Gap between bands −2 and −1 in the continuum model of graphene twisted by 0.9°, with a sublattice mass

Write wave vectors in the basis of two unit moiré reciprocal vectors, the second 60° anticlockwise of the first, so that G has integer entries and K = (1/3, 1/3). In one valley and in meV, layer 1 has 270 σ·p + 10 σz with p = k + G + K, and layer 2 has 270 σ·p with p = k + G − K. Tunnelling from 2 to 1 is T = Σ (40 + 110 σ·n) exp(iq·r), over q = (−1/3, −1/3), (2/3, −1/3), (−1/3, 2/3), where n is q's direction turned anticlockwise by 90°. Number the bands in order as …, −1, 1, …, continuing from the bare cones. Bound Δ = min E₋₁(k) − max E₋₂(k).

Bounds, including those on ‖W‖ and |k| below, are rounded outwards (lower ones down, upper ones up). Percentages and bounds on Δ come from the printed numbers.

T is 40 times one sum of three phases on its diagonal, and 110 times two others off it, and the three sums' squared sizes add up to 9. So W, which is all of H but the kinetic term, has ‖W‖ ≤ 3√(40² + 110²) + 10 ≤ 362.

H has no lowest level, so a truncated matrix A gives no bound by itself. In the window |E| < 120, and for |k| ≤ 0.578, an omitted wave keeps a margin d = 270(|G ± K| − 0.578) − 362 − 120. If every d is positive, the omitted block of H − E has an inverse between ±1/d, even while W is being switched on. So by the Schur complement, with N states kept, bands −2 and −1 lie between levels N/2 − 1 and N/2 of A − R and the same levels of A + R, where R = Σ W|p⟩⟨p|W/d over the omitted states. A bound counts only if it falls inside the window. Where a coarse search puts the edges:

states | least d | E₋₂ at (1/12, −1/12), in A | certified | E₋₁ at Γ, in A | certified
24 | 270(√(7/3) − 0.578) − 482 ≈ −226 | −55.58 | no bound | −22.92 | no bound
48 | 270(√(13/3) − 0.578) − 482 ≈ −76 | −54.20 | no bound | −22.57 | no bound
108 | 270(√(25/3) − 0.578) − 482 ≈ 141 | −54.307 | [−54.324, −54.289] | −22.270 | [−22.291, −22.249]
168 | 270(√(37/3) − 0.578) − 482 ≈ 310 | −54.307 | [−54.308, −54.307] | −22.270 | [−22.270, −22.269]

In A, E₋₂ is too low with 24 states and too high with 48 states, and E₋₁ is too low with 24 or 48 states. Threefold rotations leave 1/3 of the zone, a polygon with corners Γ = (0, 0), M′ = (1/2, −1/2), M = (0, 1/2), K′ = (2/3, −1/3) and K = (1/3, 1/3).

k | bare cones | E₋₂ | E₋₁
Γ | −156, −156 | [−56.3, −56.2] | [−22.3, −22.2]
M′ | −78, −78 | [−96.2, −96.1] | [−8.2, −8.1]
K | −156, 0 | [−98.5, −98.4] | [−4.0, −3.9]
K′ | −156, 0 | [−98.4, −98.3] | [−3.4, −3.3]

A is affine in k. On a triangle, the top Ritz value of A + R in the centre's states up to band −2 is convex, and so greatest at a corner. Six triangles give E₋₂ ≤ −32.6:

corners | top Ritz value there
Γ, M, (1/6, 1/6) | −32.6, −88.2, −68.2
Γ, (1/3, −1/6), K | −34.8, −61.2, −85.2
Γ, M′, (1/3, −1/6) | −32.6, −88.1, −68.3
(1/6, 1/6), M, K | −67.3, −92.1, −94.8
(1/3, −1/6), M′, K′ | −67.3, −92.1, −94.6
(1/3, −1/6), K′, K | −67.0, −88.1, −77.2

For E₋₁, add to A − R a large multiple of the projector on the centre's states up to band −2. By its rank, the least eigenvalue is still at most the level that bounds E₋₁. That is concave, and so least at a corner. Six triangles give E₋₁ ≥ −40.2:

corners | least eigenvalue there
Γ, M, (1/6, 1/6) | −36.5, −19.8, −14.2
Γ, (1/3, −1/6), K | −40.2, −18.1, −25.6
Γ, M′, (1/3, −1/6) | −36.5, −19.9, −14.0
(1/6, 1/6), M, K | −14.9, −15.4, −8.5
(1/3, −1/6), M′, K′ | −14.8, −15.4, −7.9
(1/3, −1/6), K′, K | −15.8, −16.0, −27.5

Conversely, E₋₂ ≥ −54.308 at (1/12, −1/12) and E₋₁ ≤ −22.269 at Γ, so Δ ≤ 32.039. The slack is the distance to that, as a share of its size. Now bisect the worst cell repeatedly, each half keeping its parent's bound if that is better.

triangles | max E₋₂ ≤ | min E₋₁ ≥ | Δ ≥ | slack | time
6 + 6 | −32.6 | −40.2 | −7.6 | 124% | 0.4 s
24 + 24 | −53.7 | −23.4 | 30.3 | 5.4% | 2.0 s
100 + 100 | −54.292 | −22.270 | 32.022 | 0.053% | 9.5 s

So 32.022 ≤ Δ ≤ 32.039 meV. Discarding the cells whose bounds rule them out puts the maximum within 0.033 of (5/64, −5/64) and the minimum within 0.0046 of Γ, up to symmetry, so the gap is indirect.